Raising a 2-RDM bound without knowing the answer: 11 electrons in 8 orbitals of the radical cation of nitrosamine with its N2–O bond stretched to 2.30 Å

H₂N₂O⁺, the radical cation of nitrosamine (SMILES NN=O, with its heavy atoms numbered from the left), with its N2–O bond stretched from 1.15 to 2.30 Å. It lies in the xy plane. Bond lengths in Å: N1–N2 1.23. We keep 11 electrons in 8 localized ROHF/6-31G orbitals of the doublet, and freeze the other 12. Filled in the mean field: 1 = s(O), 2 = σ(N2–O), 3 = sp(N2), 4 = πz(N1–N2), 5 = pz(O). Half filled: 6 = p(O). Empty: 7 = πz*(N1–N2), 8 = σ*(N2–O).

H = Σ h_pq E_pq + ½ Σ (pq|rs)(E_pq E_rs − δ_qr E_ps), where E_pq = a_p†a_q + b_p†b_q, and a and b annihilate up and down electrons. Our bounds are for this finite model, defined by these rounded integrals, with h_pq = h_qp, (pq|rs) = (qp|rs) = (rs|pq) and all others zero. Repulsion integrals under 8 were replaced by their mean field. All energies are in millihartree.
h11 = −6061, h22 = −4775, h33 = −4729, h44 = −3756, h55 = −5443, h66 = −5501, h77 = −3974, h88 = −5133, h12 = −125, h13 = −26, h16 = −26, h18 = 156, h23 = −226, h26 = −16, h28 = 402, h36 = −36, h38 = −154, h45 = −6, h47 = 559, h57 = −72, h68 = −3
(11|11) = 812, (11|22) = 400, (11|33) = 236, (11|44) = 174, (11|55) = 792, (11|66) = 804, (11|77) = 203, (11|88) = 601, (22|22) = 511, (22|33) = 503, (22|44) = 350, (22|55) = 387, (22|66) = 390, (22|77) = 443, (22|88) = 474, (33|33) = 792, (33|44) = 417, (33|55) = 234, (33|66) = 236, (33|77) = 581, (33|88) = 393, (44|44) = 550, (44|55) = 174, (44|66) = 174, (44|77) = 523, (44|88) = 278, (55|55) = 833, (55|66) = 762, (55|77) = 203, (55|88) = 573, (66|66) = 861, (66|77) = 203, (66|88) = 582, (77|77) = 607, (77|88) = 345, (88|88) = 565
(12|12) = 45, (15|15) = 161, (16|16) = 164, (18|18) = 106, (23|23) = 61, (24|24) = 9, (25|25) = 12, (26|26) = 12, (27|27) = 20, (28|28) = 209, (34|34) = 30, (37|37) = 84, (38|38) = 35, (47|47) = 162, (56|56) = 43, (58|58) = 28, (68|68) = 29, (78|78) = 11
(11|18) = 8, (11|23) = 19, (11|28) = −235, (11|36) = 14, (11|38) = 22, (11|47) = −32, (11|57) = 18, (22|12) = 17, (22|18) = −31, (22|23) = 35, (22|28) = 71, (22|38) = 27, (22|47) = −99, (33|12) = 14, (33|16) = 12, (33|18) = −32, (33|23) = −19, (33|26) = 10, (33|28) = 186, (33|36) = −17, (33|38) = −9, (33|47) = −163, (44|12) = 8, (44|18) = −19, (44|28) = 116, (44|36) = −8, (44|47) = 60, (55|23) = 19, (55|28) = −218, (55|36) = 13, (55|38) = 22, (55|47) = −31, (55|57) = 19, (66|23) = 19, (66|28) = −223, (66|36) = 15, (66|38) = 21, (66|47) = −31, (66|57) = 17, (77|12) = 10, (77|18) = −25, (77|28) = 165, (77|36) = −12, (77|47) = −61, (77|57) = −8, (88|18) = −17, (88|23) = 24, (88|28) = −82, (88|38) = 24, (88|47) = −68, (88|57) = 8
(12|18) = −69, (18|28) = −11, (23|38) = 45, (24|27) = −13, (24|37) = −8, (24|78) = −9, (25|58) = −18, (26|68) = −18, (27|37) = 13, (27|48) = −9, (27|78) = 14, (28|36) = −11, (28|47) = −50, (28|57) = −10, (34|37) = −49, (37|78) = 9

We want a good lower bound on the energy E of the lowest doublet, and will compare with a trial state only at the end. The variational 2-RDM (two-electron reduced density matrix) lower bound, or bootstrap, is a semidefinite program. Its unknowns are the one- and two-body moments (expectation values), and it minimizes ⟨H⟩ under conditions that the true state meets. The moments that it finds, the minimizer, need not be those of any state. They can be taken real, and averaged over spin rotations and the changes of orbitals' signs that leave H unchanged. For an open shell, averaging over rotations makes the program smaller but the bound weaker. We start with the sum rules ⟨N⟩ = 11, ⟨E_pq N⟩ = 11⟨E_pq⟩ and ⟨S²⟩ = ¾, and with ⟨O†O⟩ ≥ 0 for every O that removes two electrons (the P condition), adds two (Q) or moves one (G). At each step we try further conditions, going on to larger ones, up to a limit, if none gains much. We shortlist them by their results, and from that list keep the cheapest that gains at least half as much as the best.

For orbital 1, say, α1 = a1†a1, β1 = b1†b1, α1′ = 1 − α1, n1 = E11, m1 = 2 − n1, q1 = n1 − 1, S1 is its spin, and z1, s1 and d1 project on zero, single and double occupation. Numbers are computed in floating point unless they are called proved. Proved bounds are rounded outwards. Unproved energies and gains can be off by 1 in their last digit, as we round them so that they add up. Working uses the printed numbers, an expectation value given without working uses the unrounded moments, and a 0 may be a small number rounded.

Step 1. P, Q and G give −33197.229. We show a few of the moments, rounded, in units of 10⁻⁴.
moment | meaning | minimizer
n8 | electrons in σ*(N2–O) | 7233
m5 | holes in pz(O) | 4682
m2 | holes in σ(N2–O) | 4660
m2n8 | holes in σ(N2–O) times electrons in σ*(N2–O) | 8561
m5n8 | holes in pz(O) times electrons in σ*(N2–O) | 3081
n7n8 | electrons in πz*(N1–N2) times electrons in σ*(N2–O) | 2671
S2·S6 | spin correlation of σ(N2–O) and p(O) | −1313
S5·S7 | spin correlation of pz(O) and πz*(N1–N2) | −1153
S2·S5 | spin correlation of σ(N2–O) and pz(O) | −880
E82² | a pair from σ(N2–O) to σ*(N2–O) | −5353
E74² | a pair from πz(N1–N2) to πz*(N1–N2) | −3959
E82E75 | electrons from σ(N2–O) to σ*(N2–O) and from pz(O) to πz*(N1–N2) | 3954

Erdahl's T1 condition is ⟨O†O + OO†⟩ ≥ 0 for any sum O of products of three annihilators. The three-body terms cancel. T2 is like T1, but for products of a creator followed by two annihilators. The negative eigenvalues of the whole T1 matrix, over spin orbitals, add up to −7620 in those units, with most weight on products of the orbitals 457 (19%), 257 (13%), 288 (11%) and 278 (10%). Those of T2 add up to −39981, led by 2†28 (6%), 2†26 (5%), 7†57 (4%) and 2†25 (4%).

To find the numbered tests, we scan thousands of simple inequalities at the minimizer, and pick a few that it breaks, favouring short ones with a large estimated gain.

(1) X = m5 − q6, or 3 less the electrons in pz(O) and p(O), takes integer values, so X² ≥ X.
⟨X⟩ = ⟨m5 − q6⟩ = 4682 − 1721 = 2961
⟨X²⟩ = ⟨1 + m5 + 2 z5 − s6 − 2 m5q6⟩ = 10000 + 4682 + 2(6) − 8262 − 2(2558) = 1316
⟨½X(X − 1)⟩ = ½(1316) − ½(2961) = −822.5, which is impossible.

(2) The spin of πz*(N1–N2) can't pair fully with pz(O) and p(O) at once. They have spin j ≤ 1, and its product with a spin ½ is at least −(j + 1)/2. So S7·(S5 + S6) ≥ −s7.
⟨s7 + S5·S7 + S6·S7⟩ = 1073 + (−1153) + (−731) = −811, which is impossible.

T2′ extends T2 by letting each of its two squares add its own single annihilators, on any of the same orbitals, to O. Braces limit O to some orbitals. Three sets in braces give the orbitals for each of O's three factors. Doublet or quartet limits O to that spin. We can ask that a few orbitals have a positive reduced density matrix, with only the electron numbers and spins that the other orbitals can complete. Its higher moments are new unknowns, shared with any other condition on those orbitals.
A condition's cost is its number of Lagrange multipliers: one for an equation or inequality, and r(r + 1)/2 for each spin block with r rows, which makes 6304 for P, Q and G. Its least eigenvalue is that of its matrix at the current minimizer, in the moments' units, with a row for each distinct product of operators. Its gain is the rise in the bound when we add it and solve again. A density matrix has a row for each allowed state. Higher moments are chosen to make the least eigenvalue as large as possible, even where kept conditions share them.
To search for good orbitals for a type of condition, we estimate the gains of many choices, solve with up to three of the most promising, and list the best. Other candidates may just take the orbitals of a numbered test. In all we solve with 13 conditions, and list 9.
condition | cost | least eigenvalue | gain
(1) alone | 1 | – | 4.291
(2) alone | 1 | – | 0.388
(1) for every choice of orbitals | 28 | – | 4.316
density matrix of {5,6,7} | 104 | −28 | 4.847
quartet T1 on {2,3,4,5,7,8} | 210 | −217 | 0.111
density matrices of {2,3,8}, {2,5,8} and {2,6,8} | 312 | −26 | 2.861
T2′ on {3,4,5,6,7}†{2}{2,8} | 450 | −435 | 0.700
density matrix of {2,5,6,8} | 847 | −14 | 17.061
T2 on {2,4,5,7}†{2,8}{2,4,7} | 1200 | −434 | 2.626
We keep the density matrix of {2,5,6,8}, and the bound rises to −33180.168.

Step 2. The unit is now 10⁻³. From here on we mostly pick moments that have changed a lot, or that a test below depends on.
moment | meaning | last minimizer | minimizer
d7 | πz*(N1–N2) doubly occupied | 53 | 56
m5 | holes in pz(O) | 468 | 338
n7 | electrons in πz*(N1–N2) | 214 | 173
S2·S5 | spin correlation of σ(N2–O) and pz(O) | −88 | −31
E74 | an electron from πz(N1–N2) to πz*(N1–N2) | −91 | −106

The negative eigenvalues of T1 add up to −388, led by 478 (18%), 247 (18%), 457 (16%) and 278 (9%). Those of T2 add up to −2543, led by 8†47 (6%), 5†47 (5%), 7†78 (5%) and 7†57 (5%).

(3) W = 2 S5·S7 + S6·S7 vanishes unless πz*(N1–N2) has an unpaired electron. If only orbital 5 has one too, W ≥ −3/2, and if only 6 has, W ≥ −¾. If both have, W is ¾ in the quartet and −¾ ± ½√3 in the doublets. So, rounding down, W ≥ −(13/8) s7.
⟨(13/8) s7 + 2 S5·S7 + S6·S7⟩ = (13/8)(60) + 2(−67) + (−38) = −74.5, which is impossible.

(4) While πz*(N1–N2) holds one electron, the other orbitals have spin 0 or 1, to make ½ in all. Then S7·S = ½(S² + S7² − (S − S7)²) is ¾ or −¼. So S7·S ≥ −¼ s7.
⟨S7·S⟩ = ⟨¾ s7 + S1·S7 + S2·S7 + S3·S7 + S4·S7 + S5·S7 + S6·S7 + S7·S8⟩ = ¾(60) + (−1) + 10 + 2 + (−7) + (−67) + (−38) + (−38) = −94
⟨¼ s7 + S7·S⟩ = ¼(60) + (−94) = −79, which is impossible.

(5) X = α5′ + β7 − α7 takes integer values, so X(X − 1) ≥ 0.
⟨½X(X − 1)⟩ = ⟨α7 − α5′α7 + α5′β7 − α7β7⟩ = 86 − 51 + 6 − 56 = −15, which is impossible.

We solve with 19 conditions, and list 12. From a long list like this one we also drop some at random, but never the best of all.
condition | cost | least eigenvalue | gain
(4) alone | 1 | – | 0.496
(4) for every choice of orbitals | 8 | – | 0.795
density matrix of {5,7} | 15 | −3.8 | 0.106
(5) for every choice of orbitals | 56 | – | 0.107
density matrix of {5,6,7} | 104 | −1.6 | 0.467
(3) for every choice of orbitals | 336 | – | 0.470
quartet T1 | 1596 | −14 | 0.602
density matrices of {2,4,7,8} and {4,5,7,8} | 1694 | −0.81 | 5.577
T2 on {2,4,5,7}†{2,4,7}{4,7,8} | 1896 | −20 | 2.743
T1 on {2,3,4,5,8}{2,4,6,7,8}{2,3,4,6,7,8} | 5986 | −27 | 4.878
T1 on {2,3,4,5,6,7,8} | 6958 | −28 | 4.918
T2′ on {2,4,5,7,8}†{4,7,8}{2,3,4,5,7} | 11983 | −44 | 5.307
The last addition has cut the gain of the density matrix of {5,6,7} from 4.847 to 0.467. We keep the density matrices of {2,4,7,8} and {4,5,7,8}, and the bound rises to −33174.591.

Step 3.
moment | meaning | last minimizer | minimizer
q6 | excess electrons in p(O) | 175 | 59
s6 | p(O) singly occupied | 825 | 941
m4q6 | holes in πz(N1–N2) times excess electrons in p(O) | 87 | 28
S6·S7 | spin correlation of p(O) and πz*(N1–N2) | −38 | −76
E42E87 | electrons from σ(N2–O) to πz(N1–N2) and from πz*(N1–N2) to σ*(N2–O) | 193 | 136

The negative eigenvalues of T1 add up to −208, led by 467 (40%), 247 (14%), 278 (9%) and 478 (6%). Those of T2 add up to −1782, led by 6†47 (8%), 7†67 (6%), 4†46 (6%) and 7†27 (4%).

(6) This tests a diagonal element of T2 on πz(N1–N2), p(O) and πz*(N1–N2), with u = b6†a4a7, writing (u,v) for ⟨u†v + vu†⟩.
(u,u) = ⟨α4β6′α7 + α4′β6α7′⟩ = ⟨α7 + α4′β6 − α4′α7 − β6α7⟩ = 82 + 23 − 56 − 79 = −30, which is impossible.

We solve with 11 conditions, and list 10.
condition | cost | least eigenvalue | gain
T2′ on {6}†{4}{5,7} | 81 | −32 | 0.388
(6) for every choice of orbitals | 168 | – | 0.362
density matrices of {1,6,7}, {4,6,7}, {5,6,7} and {6,7,8} | 416 | −1.9 | 0.516
T2 on {4,6,7} | 423 | −31 | 0.363
density matrix of {3,4,6,7} | 847 | −0.66 | 1.271
T2′ on {2,4,5,7,8}†{4,7,8}{2,3,4,5,7} | 11983 | −16 | 0.600
T2 on {2,3,4,5,6,7,8}†{2,3,4,7}{2,4,7,8} | 15526 | −33 | 1.924
all of T1 | 15792 | −22 | 1.892
T2 on {2,3,5,6,7,8}†{2,3,4,7}{2,3,4,5,6,7,8} | 34806 | −35 | 3.216
T2′ on {2,3,4,5,6,7,8}†{3,4,6,7,8}{2,3,4,6,7,8} | 39235 | −35 | 5.422
We keep T2 on {2,3,5,6,7,8}†{2,3,4,7}{2,3,4,5,6,7,8}, and the bound rises to −33171.375.

Step 4. The unit is now 10⁻⁴.
moment | meaning | last minimizer | minimizer
d7 | πz*(N1–N2) doubly occupied | 519 | 489
m5q6 | holes in pz(O) times excess electrons in p(O) | 594 | 654
S4·S6 | spin correlation of πz(N1–N2) and p(O) | −461 | −119
S6·S7 | spin correlation of p(O) and πz*(N1–N2) | −764 | −207
E82² | a pair from σ(N2–O) to σ*(N2–O) | −5627 | −5859

The negative eigenvalues of T1 add up to −219, led by 477 (31%), 278 (16%), 247 (10%) and 377 (8%). Those of T2 add up to −2950, led by 4†46 (10%), 4†24 (6%), 4†48 (5%) and 4†47 (4%).

(7) This tests the amplitude for moving a pair from sp(N2) to πz*(N1–N2) with the T1 operators u = a4a7b7, v = a4b4a7 and w = a3b3a4.
(u,u) = ⟨α4α7β7 + α4′α7′β7′⟩ = ⟨α4′ − α4′α7 − α4′β7 + α7β7⟩ = 598 − 540 − 508 + 489 = 39
(v,v) = ⟨α4β4α7 + α4′β4′α7′⟩ = ⟨α7 + α4′β4′ − α4′α7 − β4′α7⟩ = 794 + 444 − 540 − 508 = 190
(w,w) = ⟨α3β3α4 + α3′β3′α4′⟩ = ⟨1 − α3′ − β3′ − α4′ + α3′β3′ + α3′α4′ + β3′α4′⟩ = 10000 − 324 − 324 − 598 + 75 + 14 + 46 = 8889
(u,v) = ⟨b7†b4α4′ − b7†b4α7⟩ = 154 − 122 = 32
(u,w) = ⟨a7†b7†b3a3⟩ = −725
(v,w) = ⟨−a7†b4†b3a3⟩ = 49
For O = 13u − 2v + w, (O,O) = 169(39) + 4(190) + 8889 − 52(32) + 26(−725) − 4(49) = −4470, which is impossible.

(8) X = α6 + β6 − α1′ − α5′ − β5′ takes integer values, so X(X − 1) ≥ 0.
⟨½X(X − 1)⟩ = ⟨α1′ + α5′ + β5′ + α1′α5′ + α1′β5′ − α1′α6 − α1′β6 + α5′β5′ − α5′α6 − β5′α6 − α5′β6 − β5′β6 + α6β6⟩ = 63 + 793 + 793 + 2 + 1 − 37 − 49 + 5 − 483 − 637 − 637 − 483 + 656 = −13, which is impossible.

condition | cost | least eigenvalue | gain
(8) alone | 1 | – | 0.041
density matrix of {3,4,7} | 104 | −1.9 | 0.291
(8) for every choice of orbitals | 168 | – | 0.041
(7) for every choice of orbitals | 336 | – | 0.233
all of T1 | 15792 | −39 | 0.644
T2 on {1,2,3,4,7,8}†{1,2,4,6,8}{2,3,4,6,7,8} | 42240 | −77 | 0.606
T2′ on {1,2,3,4,7,8}†{2,3,4,6,7,8}{1,2,3,4,6,7,8} | 53754 | −77 | 2.230
We keep T2′ on {1,2,3,4,7,8}†{2,3,4,6,7,8}{1,2,3,4,6,7,8}, and the bound rises to −33169.145.

We stop here, as the conditions' gains have become small next to their total so far.

How much is still missing? The bound has risen by 28.084, while the sum of T2's negative eigenvalues, in units of 10⁻⁴, has gone from −39981 to −813. But that sum can't see what T2 itself misses, so a small one doesn't mean a small gap. To know, we need an upper bound.
A configuration lists the number of electrons in each orbital. The upper bound comes from a trial state, here the lowest doublet eigenvector, at −33163.363. Its main configurations, with their weights rounded down, are 22222100 56.0%, 20222102 15.9%, 21222101 15.6%, 22202120 2.5%, 22122101 2.3%, 21212111 1.5%. So the gap was 33.866 and is now 5.782, with 83% of it closed.

These four additions cost 91101. Leaving out each addition in turn would lose 5.872, 0.836, 1.109 and 2.230. For comparison, P, Q and G would leave 25.526 with all of T1 at a cost of 15792, or 14.328 with all of T2′ at a cost of 164856.

For the member of the multiplet with Sz = S, which S₊ annihilates, instead of the average over rotations, P, Q and G alone would cost 18200 and leave an energy gap of 25.074.

For the conditions that we kept, the Lagrange multipliers write H as a constant plus terms with nonnegative expectation values (a sum-of-squares certificate, too long to print). Rounding them and the trial state, checking in exact arithmetic and rounding the result outwards proves −33169.146 ≤ E ≤ −33163.363.
Evaluating the certificate in the trial state shows where the remaining gap is, rounded so as to add up: 0.188 in P, 0.424 in Q, 0.547 in G, 1.486 in the density matrix of {2,5,6,8}, 0.644 in the density matrices of {2,4,7,8} and {4,5,7,8}, 1.230 in T2 on {2,3,5,6,7,8}†{2,3,4,7}{2,3,4,5,6,7,8} and 1.263 in T2′ on {1,2,3,4,7,8}†{2,3,4,6,7,8}{1,2,3,4,6,7,8}.